Band bottom of a rhombohedral array of quantum dots with space group R3̄m

A particle in the infinite continuum has H = −∇²/(4π²) + V. The cell is spanned by two unit vectors 120° apart and a perpendicular one of length 2, with extra translations (2/3, 1/3, 1/3) and (1/3, 2/3, 2/3). With centres in fractional coordinates, V = −6 in balls of radius 0.18 centred at (0, 0, 4/15) and (0, 0, 11/15); and V = 0 elsewhere. Bound its least energy E₀.

Bounds are rounded outwards (lower ones down, upper ones up), and each term in a sum's upper bound is rounded up. Percentage widths come from the printed numbers.

The balls fill f = 6×(4π/3)×0.18³/(2×√3/2) ≈ 0.08462 of the cell. So ⟨V⟩ ≈ −0.5077, its variance is σ² ≈ 2.789, and −6 ≤ E₀ ≤ −0.50. Wave vectors are listed in the reciprocal basis, so exp(2πi G·r) is periodic for integers G = (h, j, l) with j + l − h divisible by 3, and |G|² = (4/3)[h² + hj + j² + 0.1875l²]. The ground state is periodic, and every wave but the constant has kinetic energy t = |G|² ≥ 19/12. Temple's bound fails, since 19/12 − 6 doesn't exceed ⟨V⟩. Capping all those t at 19/12 lowers H to 19/12 + V minus 19/12 times the projector on the constant. So E is a lower bound if 19/12 + V − E is positive, with harmonic mean at least 19/12. At E = −4.6 that mean is 1/(0.08462/(19/12 − 1.4) + 0.91538/(19/12 + 4.6)) ≈ 1.640.

The Fourier coefficients are V(G) = V f F S, where F = 3(sin x − x cos x)/x³ at x = 2π|G| × radius, and S is the mean of exp(−2πi G·r) over the centres. Let w sum |V(G)|² over a set of equivalent G, so that by Parseval the w total σ². Off the constant, H ≥ t − 6, so by the Schur complement any E below −53/12 with Σ w/(t − 6 − E) ≤ ⟨V⟩ − E is a lower bound. Try E = −4.43, with F and w calculated from unrounded values:

G | count | t | x | F | S | w | w/(t − 1.57) ≤
(1, 0, 1) | 6 | 19/12 | 1.42 | 0.812 | −0.105 | 0.01113 | 0.835
(0, 0, 3) | 2 | 2.25 | 1.70 | 0.740 | 0.309 | 0.0270 | 0.040
(0, 1, 2) | 6 | 7/3 | 1.73 | 0.732 | −0.978 | 0.7923 | 1.038
(1, 1, 0) | 6 | 4 | 2.26 | 0.573 | 1 | 0.5087 | 0.210
(1, 0, 4) | 6 | 16/3 | 2.61 | 0.465 | 0.914 | 0.2786 | 0.075
(0, 2, 1) | 6 | 67/12 | 2.67 | 0.446 | −0.105 | 0.00336 | 0.001
(1, 1, 3) | 12 | 6.25 | 2.83 | 0.398 | 0.309 | 0.0468 | 0.010
(2, 0, 2) | 6 | 19/3 | 2.85 | 0.392 | −0.978 | 0.2276 | 0.048

The remaining 0.894, or 32% of σ², has t ≥ 91/12 and adds at most 0.149. The total, 2.406, is under ⟨V⟩ − E ≥ 3.922, so E₀ ≥ −4.43, which beats −4.6.

In real space, cut out a ball of radius 0.317 around each dot, with a free (Neumann) wall, which can only lower the energy. These don't overlap, and H ≥ 0 between them. At E = −2.44 the radial solution sin(qr)/r has q ≈ 11.855, no node, and u′/u ≈ −13.04 at r = 0.18. The outer solution, with decay rate 9.815 and no slope at the wall, has the lower value −13.08 there. Joined, they make a positive u with Hu ≥ Eu, so E₀ ≥ −2.44, which is better than −4.43.

Now keep all waves below t = Λ, and write [g] for a function's matrix in them. Schur's bound subtracts ([V²] − [V]²)/(Λ − 6 − E) from [V]. Capping the kinetic energy at Λ replaces [V] by [1/(Λ + V − E)]⁻¹ − Λ + E, since a positive g is at least [1/g]⁻¹. Either way, E is a lower bound if t plus that matrix has no eigenvalue below E.

waves | Λ | Ritz (upper) | Schur | capped | width/(⟨V⟩ − E₀) | time
1 | 19/12 | −0.50 | −5.04 | −4.60 | 239% | 4 ms
15 | 4 | −1.01 | −4.46 | −3.20 | 128% | 4 ms
51 | 91/12 | −1.90 | −3.11 | −2.56 | 38% | 7 ms
155 | 16 | −2.19 | −2.36 | −2.33 | 8.2% | 27 ms
391 | 30.25 | −2.210 | −2.272 | −2.264 | 3.1% | 0.2 s
999 | 667/12 | −2.223 | −2.246 | −2.244 | 1.2% | 2.2 s

So −2.244 ≤ E₀ ≤ −2.223. The table's percentages take ⟨V⟩ − E₀ as 1.7153. From 155 waves on, the width falls about as Λ^−1.5. The Ritz state has kinetic energy 2.1, and 72% of its weight in the balls, which fill 8.5%.

Second-order perturbation theory has Σw/t ≈ 0.007 + 0.012 + 0.340 + 0.127 + 0.052 + 0.001 + 0.007 + 0.036, plus at most 0.118. Its energy, in [−1.21, −1.08], is provably too high.

At other strengths:

V scaled by | ⟨V⟩ | capped, one wave | E₀ from 391 waves
−1 | 0.51 | 0.10 | [0.222, 0.229]
0.25 | −0.13 | −0.41 | [−0.181, −0.179]
1 | −0.51 | −4.60 | [−2.264, −2.210]
4 | −2.03 | −22.56 | [−18.74, −18.38]